A donor in a prolate valley and a magnetic field

The masses along x, y and z are 1, 1 and 5. In effective atomic units H = ½(p_x + A_x)² + ½(p_y + A_y)² + 0.1p_z² − 1/r, with A = 0.1(−y, x, 0) for a field B = 0.2. Enclose E, the lowest level with L_z = m = −1 and even parity under z → −z, in the 3D continuum.

Bounds are rounded outwards (lower ones down, upper ones up). Gaps and percentages come from the printed numbers.

Without the attraction the spectrum starts at E₀ = 0.1, the lowest Landau level.

Lowering every inverse mass to 0.2 and dropping the harmonic term leaves a Coulomb level with n = 2, so E ≥ −1/(2·0.2·2²) − 0.1 ≥ −0.7250. The kinetic energy contains 0.1(p_x² + p_y² + p_z²) and 0.4(p_x² + p_y²). Each can take part of the charge, as a Coulomb problem in 3 and 2 dimensions with n ≥ 2 and 3/2. Shares in the ratio 0.8 : 1.8 give E ≥ −1/5.2 − 0.1 ≥ −0.2924. From above, the trial function r e^(−λr) with nℓ = 2p has ⟨H⟩ = 0.42λ² − 0.5λ − 0.1 + 0.03/λ², and λ = 0.76 gives E ≤ −0.1854.

To prove E ≥ ε, show that H − ε has no negative eigenvalue. For a share t of the kinetic energy, write H − ε = [t(p² + λ²)/2 − 1/r] + W. The bracket is diagonal in the Sturmians, which are Coulomb functions with the common exponent λ and ⟨1/r⟩ = 1. Its entries are tλn − 1, with n = radial nodes + ℓ + 1, so only the first few are negative. W is a sum of squares ‖Xψ‖². Projecting each Xψ on a few Sturmians can only lower it, and leaves a finite matrix (Bazley–Fox).

Take t = 0.2, λ = 1.7 and ε = −0.2291, so that W = 0.4|p_x − ip_y − 0.1i(x − iy)|² + 0.001(x² + y²) + 0.0001 in this sector, where |X|² means X†X. Drop the last term, which is positive. Let c₁ to c₈ be ψ's coefficients on (nℓ) = 2p, 3p, 4p, 4f, 5p, 5f, 6p, 6f. The bracket is nonnegative on all others, and on these it gives
  −0.32c₁² + 0.02c₂² + 0.36c₃² + 0.36c₄² + 0.7c₅² + 0.7c₆² + 1.04c₇² + 1.04c₈².
Projected on n ≤ 4, the term in |p_x − ip_y − 0.1i(x − iy)|² adds
  0.8577(c₁ + 0.5457c₂ − 0.3365c₃ + 0.4600c₄ − 0.2542c₅ + 0.1789c₆ + 0.01855c₇ − 0.01214c₈)²
  + 0.6670(c₂ + 0.3394c₃ − 0.08603c₄ − 0.7532c₅ + 0.5380c₆ + 0.04987c₇ − 0.03265c₈)².
The term in x² + y² adds
  0.002442(c₁ − (3/2)c₂ + (3√10/10)c₃ − (2√15/15)c₄ − (√5/10)c₅ + (√30/30)c₆)²
  + 0.004274(c₂ − (3√10/5)c₃ + (8√15/105)c₄ + (3√5/5)c₅ − 0.5738c₆ − (2√35/35)c₇ + (2√15/35)c₈)²
  + 0.002239(c₃ − (25√2/22)c₅ + (2√14/11)c₇)²
  + 0.002559(c₄ − (29√2/44)c₆ + (3/11)c₈)²
  + 3.238e-4(c₅ − (2√7/7)c₇)²
  + 0.001499(c₆ − (√2/3)c₈)².
The sum has the diagonal 0.540, 0.952, 0.554, 0.550, 1.15, 0.926, 1.04, 1.04. Eliminating c₈ down to c₁ gives the pivots 1.04, 1.04, 0.925, 1.04, 0.547, 0.492, 0.505, 0.030. With no negative pivots, E ≥ −0.2291.

Now every square is projected on n ≤ N + 1 and ℓ ≤ max ℓ + 1. The upper bound is Rayleigh–Ritz's on n ≤ N, with its own λ, and both are checked in interval arithmetic.
N | max ℓ | functions | λ | t | lower | upper | gap/binding | seconds, given λ
2 | 1 | 1 | 1.6 | 0.2 | −0.232 | −0.185 | 0.16 | 0.08
3 | 2 | 2 | 1.5 | 0.2 | −0.220 | −0.188 | 0.11 | 0.08
4 | 3 | 4 | 1.6 | 0.2 | −0.2021 | −0.1988 | 0.011 | 0.08
6 | 5 | 9 | 1.6 | 0.2 | −0.20090 | −0.20039 | 0.0017 | 0.08
8 | 7 | 16 | 2 | 0.13 | −0.200724 | −0.200672 | 1.7e-4 | 0.08
11 | 10 | 30 | 2.5 | 0.09 | −0.2006998 | −0.2006933 | 2.2e-5 | 0.07
15 | 14 | 56 | 3 | 0.063 | −0.20069600 | −0.20069555 | 1.5e-6 | 0.1
21 | 18 | 108 | 3 | 0.063 | −0.200695661 | −0.200695603 | 1.9e-7 | 0.1
The binding energy obeys 0.300695603 ≤ E₀ − E ≤ 0.300695661, and relative gaps use its lower end. The earlier lower bounds fall short of the best upper one by 174% (heaviest mass), 30% (split charge) and 9.4% (the worked projection).

At N = 11 and ε = −0.2006998, W = 0.455|p_x − ip_y − 0.1i(x − iy)|² + 0.00045(x² + y²) + 0.055p_z² + 0.0014498. Without the term in |p_x − ip_y − 0.1i(x − iy)|², the bound is −1.09; without x² + y², the bound is −0.2052; without p_z², the bound is −0.220.

Keeping only the lowest angular momenta, at N = 11 and the same λ, with t searched afresh:
max ℓ | its weight in ψ at N = 21 (uncertified) | lower | upper
1 | 0.9386 | −0.238 | −0.188
3 | 0.0573 | −0.2020 | −0.1992
5 | 0.0038 | −0.200781 | −0.20053
7 | 2.6e-4 | −0.2007055 | −0.200679

The best Ritz function's moments (uncertified), with the first trial's in brackets, are ⟨1/r⟩ ≈ 0.397 (0.380), ⟨x² + y²⟩ ≈ 9.78 (10.4), ⟨z²⟩ ≈ 1.05 (2.60), ⟨p_x² + p_y²⟩ ≈ 0.443 (0.462) and ⟨p_z²⟩ ≈ 0.259 (0.116).

Other levels, bounded the same way:
sector | level | lower | upper | level − E ≥ | ≤
m = 0, even in z | 1 | −0.78553 | −0.78551 | −0.58484 | −0.58481
m = 0, odd in z | 1 | −0.27569 | −0.27568 | −0.07500 | −0.07498
m = −1, odd in z | 1 | −0.10922 | −0.10921 | 0.09147 | 0.09149

Varying B:
B | E₀ | binding at least | at most
0.06 | 0.03 | 0.21402 | 0.21405
0.14 | 0.07 | 0.26778 | 0.26780
0.2 | 0.1 | 0.30069 | 0.30070
0.28 | 0.14 | 0.33848 | 0.33849